An exciton in a polarizable monolayer in a magnetic field

The Rytova–Keldysh attraction with screening length r₀ = 2 is v = ∫₀^∞ e^(−t) dt/√(r² + 4t²). In excitonic units the relative motion in the continuum plane has H = −½∇² + V, with V = −v + 0.125r² for equal masses and zero pseudomomentum in a field B = 1. Enclose E, the lowest level with angular momentum m = 3.

Bounds are rounded outwards (lower ones down, upper ones up), and coefficients so as to lower each tangent and raise the parabola. Gaps and percentages come from the printed numbers.

On radial functions, with measure r dr, H = −½(d²/dr² + (1/r)d/dr) + 4.5/r² + V. Near 0, v ≈ 0.5 ln(2.246/r) + 0.25r, and far out v ≈ 1/r − 4/r³. Since V ≥ −1/r, the Coulomb level with no nodes, n = 7/2, gives E ≥ −1²/(2·3.5²) = −2/49. V is convex in 1/r, so it lies above its tangent at r = 2.6, 2.461 − 5.01/r. Hence E ≥ 2.461 − 5.01²/(2·3.5²) ≥ 1.436. V is concave in r², so it lies below the parabola −0.418 + 0.141r² that touches at r = 2.7. Its frequency is ω = √0.282, so E ≤ −0.418 + 4ω ≤ 1.707.

The positive function ψ = r³ (r + 31)^(527) exp(−17.058r) has
  Hψ/ψ = V − 145.487682 + 0.203/r + 9049.066/(r + 31) − 138601/(r + 31)².
Interval arithmetic shows that this exceeds 1.67 everywhere, so by Barta's theorem E does too.
Some values, each from the unrounded v:
r | r·v | V | tangent | parabola | Hψ/ψ
0.08 | 0.135 | −1.69 | −60.2 | −0.417 | 3.034
0.3 | 0.322 | −1.06 | −14.2 | −0.405 | 1.761
0.7 | 0.506 | −0.661 | −4.70 | −0.349 | 1.674
1 | 0.592 | −0.467 | −2.55 | −0.277 | 1.679
2 | 0.755 | 0.123 | −0.0440 | 0.146 | 1.677
3 | 0.835 | 0.847 | 0.791 | 0.851 | 1.679
4 | 0.881 | 1.78 | 1.21 | 1.84 | 1.744
7 | 0.945 | 5.99 | 1.75 | 6.49 | 2.681
10 | 0.968 | 12.4 | 1.96 | 13.7 | 5.193

Temple's E ≥ ⟨H⟩ − variance/(ρ − ⟨H⟩) needs a floor ρ under all but one level of m = 3. The tangent at r = 2.9, with n = 9/2, gives 3.091 − 6.745²/(2·4.5²) ≥ 1.967. Counting nodes in a staircase below V gives ρ = 2.66. The trial φ = r³ (1 + 1.8r)exp(−1.8r) has Hφ = r³ (12.96 − 2.916r)exp(−1.8r) + Vφ, so ⟨H⟩ ≈ 1.08000 − 0.32415 + 0.99023 = 1.74608, the first term being kinetic, with variance 0.148. Subtracting 0.148/0.914 gives E ≥ 1.58.

Lehmann's and Ritz's bounds from r³ (1 + αr)exp(−αr), with a geometric sequence of α chosen afresh in each row. The moments (uncertified) are Ritz's, and the variance is that of the mixture with the highest Temple bound. Gaps are relative to the last ⟨v⟩.
functions | first α | ratio | ⟨r⟩ | ⟨v⟩ | variance | lower | upper | gap/⟨v⟩ | seconds, given the α
1 | 1.8 | – | 2.67 | 0.324 | 0.15 | 1.58 | 1.75 | 0.53 | 0.005
2 | 2 | 1.3 | 2.71 | 0.317 | 0.052 | 1.653 | 1.706 | 0.17 | 0.005
3 | 2.3 | 1.2 | 2.67 | 0.319 | 0.021 | 1.672 | 1.692 | 0.063 | 0.005
5 | 2 | 1.2 | 2.65 | 0.319 | 0.013 | 1.6810 | 1.6868 | 0.018 | 0.007
8 | 2 | 1.2 | 2.66 | 0.318 | 9.6e-4 | 1.68499 | 1.68557 | 0.0018 | 0.01
12 | 0.9 | 1.2 | 2.66 | 0.318 | 4.3e-5 | 1.685391 | 1.685426 | 1.1e-4 | 0.02
17 | 0.5 | 1.2 | 2.66 | 0.318 | 1.0e-5 | 1.6854150 | 1.6854236 | 2.7e-5 | 0.03

So 1.6854150 ≤ E ≤ 1.6854236. Half of the variance comes from r < 2.5 with one function, and from r < 6.7 with 17. Relative to ⟨v⟩, the earlier lower bounds fall short of the best upper one by 543% (Coulomb), 78% (tangent) and 4.9% (Barta).

Some low levels:
m, level | tangent | parabola | lower | upper
0, 1 | −0.4066 | −0.003 | −0.12721 | −0.12720
1, 1 | 0.3164 | 0.6139 | 0.56376 | 0.56377
0, 2 | 0.3164 | 1.1703 | 1.04808 | 1.04814
2, 1 | 0.893 | 1.1703 | 1.14058 | 1.14062
1, 2 | 0.893 | 1.707 | 1.62761 | 1.62779
0, 3 | 0.893 | 2.233 | 2.11324 | 2.11424
So 2p lies at least 0.484 below 2s.